Exactly solvable pieces for the mixed-spin (1, 3/2) Heisenberg model on the honeycomb lattice with centred hexagons, J = (1, 3/4)

Spins 1 (A sites) and 3/2 (B sites) sit on the infinite honeycomb lattice with centred hexagons. Its 2D cell has three sites (A1, A2, B), and A2(0,1) is A2 shifted by (0,1) cells. Each cell's nine bonds form two symmetry classes:
class 1, J₁ = 1: A1–A2, A1–A2(0,1), A1–A2(−1,1) (making a connected net)
class 2, J₂ = 3/4: A1–B, A1–B(−1,0), A1–B(−1,1), A2–B, A2–B(−1,0), A2–B(0,−1) (spokes, making a connected net)
H = Σ J Sᵢ·Sⱼ counts each bond once, with ħ = 1. Bound the ground-state energy per site, e.

Decimal bounds are rounded outwards (lower ones down, upper ones up). Gaps and percentages come from the printed numbers.

Let cₖ be the mean of ⟨S·S⟩ over class k. The classes have 1 and 2 bonds per site, so e = c₁ + (3/2)c₂. An operator inequality on a small piece, averaged over its symmetry copies, constrains c₁ and c₂ in any state. Minimizing e under such constraints gives a lower bound. A piece's sites are numbered as listed, and a sum of spins shares its letter with its quantum number.

Single bonds allow −2 ≤ c₁ ≤ 1 for spins 1 and 1 and −5/2 ≤ c₂ ≤ 3/2 for spins 1 and 3/2, so e ≥ −23/4, with the optimum c = (−2, −5/2).

Stars.
(a) On the six-arm star {A1, A2, A2(0,1), A2(−1,1), B, B(−1,0), B(−1,1)}, K = S₂+…+S₇ and T = S₁+K give S₁·K = (1/2)T(T+1) − (1/2)K(K+1) − 1, with minimum −17/2 at (K, T) = (15/2, 13/2) (next −15/2 at (13/2, 11/2), then −13/2 at (11/2, 9/2)). Its bonds 1–2, 1–3, 1–4 (class 1) and 1–5, 1–6, 1–7 (class 2) give 3c₁ + 3c₂ ≥ −17/2, which the last optimum's −27/2 violates.
(b) On the six-arm star {B, A1, A2, A1(1,0), A2(1,0), A2(0,1), A1(1,−1)}, K = S₂+…+S₇ and T = S₁+K give S₁·K = (1/2)T(T+1) − (1/2)K(K+1) − 15/8, with minimum −21/2 at (K, T) = (6, 9/2) (next −9 at (5, 7/2), then −15/2 at (4, 5/2)). Its six bonds of class 2 give 6c₂ ≥ −21/2, which the last optimum's −15 violates.
By (a) and (b), e = (1/3)(3c₁ + 3c₂) + (1/12)(6c₂) ≥ −17/6 − 7/8 = −89/24, now at c = (−13/12, −7/4).

Simplices.
(c) On the triangle {A1, A2, B}, T = S₁+S₂+S₃ gives S₁·S₂ + S₁·S₃ + S₂·S₃ = (1/2)T(T+1) − 31/8, with minimum −7/2 at T = 1/2 (next −2 at 3/2, then 1/2 at 5/2). Its bonds 1–2 (class 1) and 1–3, 2–3 (class 2) give c₁ + 2c₂ ≥ −7/2, which the last optimum's −55/12 violates.
The new optimum also rests on a piece of an earlier kind.
(d) On the three-arm star {A1, A2, A2(0,1), A2(−1,1)}, K = S₂+S₃+S₄ and T = S₁+K give S₁·K = (1/2)T(T+1) − (1/2)K(K+1) − 1, with minimum −4 at (K, T) = (3, 2) (next −3 at (2, 1), then −2 at (1, 0)). Its three bonds of class 1 give 3c₁ ≥ −4, which the last optimum's −13/4 satisfies.
By (d) and (c), e = (1/12)(3c₁) + (3/4)(c₁ + 2c₂) ≥ −1/3 − 21/8 = −71/24, now at c = (−4/3, −13/12).

Complete multipartite pieces.
(e) On the braced square {A1, B, A2, A2(0,1)}, K = S₃+S₄ and T = S₁+S₂+K give S₁·S₂ + S₁·K + S₂·K = (1/2)T(T+1) − (1/2)K(K+1) − 23/8, with minimum −11/2 at (K, T) = (2, 1/2) (next −4 at (2, 3/2), then −7/2 at (1, 1/2)). Its bonds 1–3, 1–4 (class 1) and 1–2, 2–3, 2–4 (class 2) give 2c₁ + 3c₂ ≥ −11/2, which the last optimum's −71/12 violates.
By (e), e = (1/2)(2c₁ + 3c₂) ≥ −11/4, now at c = (−1/2, −3/2).

Pieces with weighted inner bonds.
(f) On the three-triangle windmill {A1, A2, B, A2(0,1), B(−1,1), A2(−1,1), B(−1,0)}, K = S₂+S₃, L = S₄+S₅, M = S₆+S₇, N = K+L+M and T = S₁+N give 3S₁·N + 2S₆·S₇ + 2S₄·S₅ + 2S₂·S₃ = (3/2)T(T+1) − (3/2)N(N+1) + M(M+1) + L(L+1) + K(K+1) − 81/4, with minimum −45/2 at (K, L, M, N, T) = (1/2, 1/2, 1/2, 3/2, 1/2), (1/2, 1/2, 3/2, 5/2, 3/2), (1/2, 3/2, 3/2, 7/2, 5/2) and (3/2, 3/2, 3/2, 9/2, 7/2) (next −41/2), up to swapping like groups of sites. Its bonds 1–2, 1–4, 1–6 (class 1) and 1–3, 1–5, 1–7, 2–3, 4–5, 6–7 (class 2), counted with their weights, give 9c₁ + 15c₂ ≥ −45/2, which the last optimum's −27 violates.
(g) On the three-triangle windmill {A1, A2, B, A2(0,1), B(−1,1), A2(−1,1), B(−1,0)}, K = S₂+S₃, L = S₄+S₅, M = S₆+S₇, N = K+L+M and T = S₁+N give 5S₁·N + 2S₆·S₇ + 2S₄·S₅ + 2S₂·S₃ = (5/2)T(T+1) − (5/2)N(N+1) + M(M+1) + L(L+1) + K(K+1) − 89/4, with minimum −67/2 at (K, L, M, N, T) = (3/2, 3/2, 3/2, 9/2, 7/2), (3/2, 3/2, 5/2, 11/2, 9/2), (3/2, 5/2, 5/2, 13/2, 11/2) and (5/2, 5/2, 5/2, 15/2, 13/2) (next −63/2), up to swapping like groups of sites. Its bonds 1–2, 1–4, 1–6 (class 1) and 1–3, 1–5, 1–7, 2–3, 4–5, 6–7 (class 2), counted with their weights, give 15c₁ + 21c₂ ≥ −67/2, which the last optimum's −39 violates.
By (f) and (g), e = (1/24)(9c₁ + 15c₂) + (1/24)(15c₁ + 21c₂) ≥ −15/16 − 67/48 = −7/3, now at c = (−5/6, −1).

Trial states give upper bounds.
Point the spins in a plane, with A1 at 0°, A2 at 110°, B at 235° in every cell. Then c₁ = cos 110° and c₂ = (3/2)cos 125°, so e ≤ −1.6325.
Put B down and A1 and A2 up in every cell. Then 0 of 3 and 6 of 6 bonds are antiparallel, so c = (1, −3/2) and e ≤ −5/4 = −1.25.
On each antiparallel bond, with i up and j down, now apply exp(−2iθ SˣᵢSʸⱼ), and write s = sin θ, u = cos θ. These gates commute, and a partner of spin S shortens a site's mean spin by u^(2S). Summing 2S over a site's partners gives m = 9 (A1, A2) and 12 (B). With g = uᵐ⁻¹, a gated bond's ⟨S·S⟩ is multiplied by gᵢgⱼ + s(gᵢ + gⱼ), and any other's by u^(2S) for each partner that its ends don't share:
  c₁ = u⁶
  c₂ = −(3/2)u¹⁹ − (3/2)su⁸ − (3/2)su¹¹
At s = 0.11, c ≈ (0.96414, −1.64765) and e ≤ −1.5073.
Or isolate the braced square {B, B(−1,1), A1, A2(0,1)} and the bond {A1(0,1), A2(0,2)}, repeated by (1,0) and (1,−2). Rotation-averaged ground states make all other bonds vanish. On {B, B(−1,1), A1, A2(0,1)}, K = S₁+S₂, L = S₃+S₄ and T = K+L give (3/4)K·L + S₃·S₄ = (3/8)T(T+1) + (1/8)L(L+1) − (3/8)K(K+1) − 2, with minimum −5 at (K, L, T) = (3, 2, 1). So e ≤ (−5 − 2)/6 = −7/6 < −1.1666.

Each row keeps the pieces above it, except in the last column. Gaps run from the exact fractions above to the −1.6325 of the coplanar state, relative to its magnitude.
pieces added | inequalities kept for these pieces (the strongest for each left side) | e ≥ | gap | e ≥ from these and single bonds
single bonds | 4 | −5.7500 | 252% | −5.7500
stars | 7 | −3.7084 | 127% | −3.7084
simplices | 1 | −2.9584 | 81% | −3.1250
complete multipartite pieces | 3 | −2.7500 | 68% | −2.7500
pieces with weighted inner bonds | 47 | −2.3334 | 43% | −2.3334
The last column also rests on:
  for simplices, e = (1/4)c₁ + (3/4)(c₁ + 2c₂) ≥ −1/2 − 21/8 = −25/8
Of the inequalities kept in all rows together, 51 aren't printed above, as no bound in the table needs them.

So −2.3334 ≤ e ≤ −1.6325. The coplanar state, with c ≈ (−0.34202, −0.86036), leaves slack 6.5164 in (f) and 10.3021 in (g). Multiplied by 1/24 and 1/24, that is 39% and 61% of the gap of 0.7009. With e ≤ −1.6325, the inequalities above force −1.334 ≤ c₁ ≤ 0.993; −1.750 ≤ c₂ ≤ −0.199.

Varying J₂ alone also uses:
  15c₁ + 9c₂ ≥ −47/2, from weights 5 (1–2, 1–3, 1–4, 1–5) and 2 (3–4, 3–5) on the 5-site piece {A1, A2(−1,1), B, A2, A2(0,1)}
  9c₁ + 24c₂ ≥ −33, from weights 4 (1–2, 1–3, 1–4, 1–5, 1–6, 1–7) and 3 (2–3, 4–5, 6–7) on the three-triangle windmill {B, A1, A2(0,1), A2, A1(1,−1), A1(1,0), A2(1,0)}
The bound is then a broken line:
J₂ | optimal c | e ≥
0 to 3/10 | (−4/3, −7/18) | −4/3 − (7/9)J₂
3/10 to 7/10 | (−16/15, −5/6) | −16/15 − (5/3)J₂
7/10 to 5/6 | (−5/6, −1) | −5/6 − 2J₂
5/6 to 4/3 | (−5/9, −7/6) | −5/9 − (7/3)J₂
4/3 to 2 | (1, −7/4) | 1 − (7/2)J₂